NH₃⁹⁺ as a chain of two pairs: a lower bound from the local energy, built term by term

An electron moves around these fixed nuclei, with positions (x, y, z) in bohr:
  1: charge 7 at (0, 0, −0.012)
  2: charge 1 at (0, 0, 0.588)
  3: charge 1 at (0, 0, 1.488)
  4: charge 1 at (0, 0, 2.088)
E is the ground-state energy. In atomic units, without the constant repulsion between the nuclei, H = −∇²/2 + V, where V is the sum over the nuclei of −(charge)/(distance from the nucleus). Write Δ for ∇².
A variational calculation with many Gaussians gives E ≈ −27.320 (computed). The task is to prove a lower bound without a basis set.

Terms that are alike share a coefficient, and are written as sums:
  Σ is over all the nuclei
  Σ_A is over nucleus 1
  Σ_B is over nucleus 2
  Σ_C is over nucleus 3
  Σ_D is over nucleus 4
  Σ_K is over the pair (1, 2), 0.60 apart
  Σ_L is over the pair (3, 4), 0.60 apart
  Σ_M is over the pair (2, 3), 0.90 apart
Inside a sum, a is the electron's distance from the first nucleus and b from the second. So |∇a| = 1 and Δa = 2/a, and c = ∇a·∇b is the cosine of the angle between the directions to the two nuclei. Also r² = x² + y² + z².

The local energy of φ = exp(−S) is
  W = Hφ/φ = V + ΔS/2 − |∇S|²/2.
For any state ψ, integration by parts gives ⟨ψ|H − W|ψ⟩ = ∫|∇ψ − ψ∇φ/φ|²/2 ≥ 0, so E ≥ inf W (Barta's inequality). Here S must be finite inside the region. It may have cusps, but no kink across a surface, which would add a delta function to W. W is concave in the coefficients of S, so optimizing them is a convex problem with one constraint for each configuration, and only a few constraints are active. Adding a multiple of f to S changes W at the rate Δf/2 − ∇S·∇f. It can raise the best bound by at most its coefficient times the sum of these rates, weighted by the active constraints' Lagrange multipliers. Limits are for ε → 0⁺. Where W diverges, the constraint is that its leading coefficient is not negative, and the rates are those of that coefficient. The rates use the printed coefficients. Multipliers and optimized values are only computed. The multipliers add up to 1, apart from those where W diverges, and negligible ones are left out. “Proved” means that W ≥ the bound was verified for all configurations by interval arithmetic on boxes, with 1/r as a coordinate far away, and with each pole bounded through its coefficient. Proved bounds are rounded down, and the gaps and their percentages come from the bounds and E as printed.

Start with S = α Σ_A(a) + β Σ_B(a) + γ Σ_C(a) + δ Σ_D(a), a product of orbitals on all the nuclei. W's poles at the nuclei must not be negative, so α ≥ 7, β ≥ 1, γ ≥ 1 and δ ≥ 1. But far away all the ∇a are parallel, so |∇S|² tends to at least 100, and the best bound is only −50. S needs each cusp only near its own nucleus.

Each new term comes from a scan of simple ones, with additive constants sized from the variational calculation. Every candidate in turn is added, with all the coefficients roughly optimized, and one is picked by how close its bound comes to the computed E, with a penalty for a long formula. The other candidates shown are sampled afterwards, favouring those that gain, but leaving out any that beat it or nearly tie. Pairs of the candidates shown are tried too, though some may be skipped. A pair is kept only if it looks clearly better than those tried that include the term picked and have no tiny coefficient. These tries are reported only when they are adopted.

Round 1. About 310 candidates are tried for a term ηf, including these:
  f = ln(10 Σ_A(exp(−4a)) + Σ_B(exp(−4a)) + Σ_C(exp(−4a)) + Σ_D(exp(−4a))).
  f = ln(Σ_A(exp(−8a)) + Σ_B(exp(−8a)) + Σ_C(exp(−8a)) + 5 Σ_D(exp(−8a))).
  f = Σ_M(ln(0.1 + ab)), Δf = Σ_M(2a/(b(0.1 + ab)) + 2b/(a(0.1 + ab)) + 2c/(0.1 + ab) − a²/(0.1 + ab)² − b²/(0.1 + ab)² − 2abc/(0.1 + ab)²).
  f = ln(Σ(1/(1 + a))), for which, with m for the sum, ∇m = Σ((−1/(1 + a)²)∇a), Δm = Σ(2/(1 + a)³ − 2/(a(1 + a)²)) and Δf = Δm/m − |∇m|²/m².
  f = Σ_L((a − b)³), Δf = Σ_L(−6a²/b + 30a + 6b²/a − 30b − 12ac + 12bc).
  f = Σ_L((a − b)⁴), Δf = Σ_L(8(a − b)³/a − 8(a − b)³/b + 24(1 − c)(a − b)²).
  f = Σ_K((a − b)²), Δf = Σ_K(12 − 4a/b − 4b/a − 4c).
With all the coefficients optimized again:
  f | best η | bound
  ln(10 Σ_A(exp(−4a)) + Σ_B(exp(−4a)) + Σ_C(exp(−4a)) + Σ_D(exp(−4a))) | −0.77 | −27.46
  ln(Σ_A(exp(−8a)) + Σ_B(exp(−8a)) + Σ_C(exp(−8a)) + 5 Σ_D(exp(−8a))) | −0.15 | −27.80
  Σ_M(ln(0.1 + ab)) | 1.6 | −29.23
  ln(Σ(1/(1 + a))) | −4.2 | −28.69
  Σ_L((a − b)³) | no gain (meaning under about 1% of what is left to gain)
  Σ_L((a − b)⁴) | −0.60 | −43.42
  Σ_K((a − b)²) | −1.2 | −30.32
Keep ln(10 Σ_A(exp(−4a)) + Σ_B(exp(−4a)) + Σ_C(exp(−4a)) + Σ_D(exp(−4a))), so that S = α Σ_A(a) + β Σ_B(a) + γ Σ_C(a) + δ Σ_D(a) + η ln(10 Σ_A(exp(−4a)) + Σ_B(exp(−4a)) + Σ_C(exp(−4a)) + Σ_D(exp(−4a))).
With η = −0.8, δ = −0.8, γ = 0.97, β = −0.11 and α = 3.849, E ≥ −27.466 is proved, which leaves a gap of 0.15 to the computed E.
At the optimum, the active constraints are:
  (1) (0.19, 0, 0.13), 0.24 from nucleus 1: multiplier 0.6
  (2) (0, 0, −0.095), 0.083 from nucleus 1: multiplier 0.36
  (3) (1.08, 0, 0.53), 1.1 from nucleus 2: multiplier 0.03
  (4) (0, 0, 0.2), 0.21 from nucleus 1: multiplier 0.01

Round 2. About 310 candidates are tried for a term ζf, including these:
  f = Σ_M(a/(a + b)), Δf = Σ_M(2/(a(a + b)) − 2(2 + c)/(a + b)² − 2a/(b(a + b)²) + 4a(1 + c)/(a + b)³).
  f = z/√(0.03 + r²), Δf = 3r²z/((0.03 + r²)²√(0.03 + r²)) − 5z/((0.03 + r²)√(0.03 + r²)).
  f = Σ_C(1/(0.1 + a²)), Δf = Σ_C(8a²/(0.1 + a²)³ − 6/(0.1 + a²)²).
  f = z/√(0.1 + r²), Δf = 3r²z/((0.1 + r²)²√(0.1 + r²)) − 5z/((0.1 + r²)√(0.1 + r²)).
With all the coefficients optimized again:
  f | rates at (1), (2), (3), (4) | weighted sum | best ζ | bound
  Σ_M(a/(a + b)) | 0.576, −1.03, −0.875, 2.83 | −0.023 | −0.65 | −27.448
  z/√(0.03 + r²) | −14, 54, −0.12, −29 | 11 | 0.012 | −27.363
  Σ_C(1/(0.1 + a²)) | −2.01, 3.44, 1.97, −5.31 | 0.038 | 0.21 | −27.456
  z/√(0.1 + r²) | −11, 26, −0.23, −21 | 2.5 | 0.033 | −27.391
Keep z/√(0.03 + r²), so that S = α Σ_A(a) + β Σ_B(a) + γ Σ_C(a) + δ Σ_D(a) + η ln(10 Σ_A(exp(−4a)) + Σ_B(exp(−4a)) + Σ_C(exp(−4a)) + Σ_D(exp(−4a))) + ζz/√(0.03 + r²).
With ζ = 0.012, η = −0.482, δ = −0.23, γ = 0.354, β = 0.0053 and α = 5.093, E ≥ −27.365 is proved, which leaves a gap of 0.045.

In all, S = 5.093 Σ_A(a) + 0.0053 Σ_B(a) + 0.354 Σ_C(a) − 0.23 Σ_D(a) − 0.482 ln(10 Σ_A(exp(−4a)) + Σ_B(exp(−4a)) + Σ_C(exp(−4a)) + Σ_D(exp(−4a))) + 0.012z/√(0.03 + r²)
gives E ≥ −27.365. The gap is 0.16% of the binding energy, −E.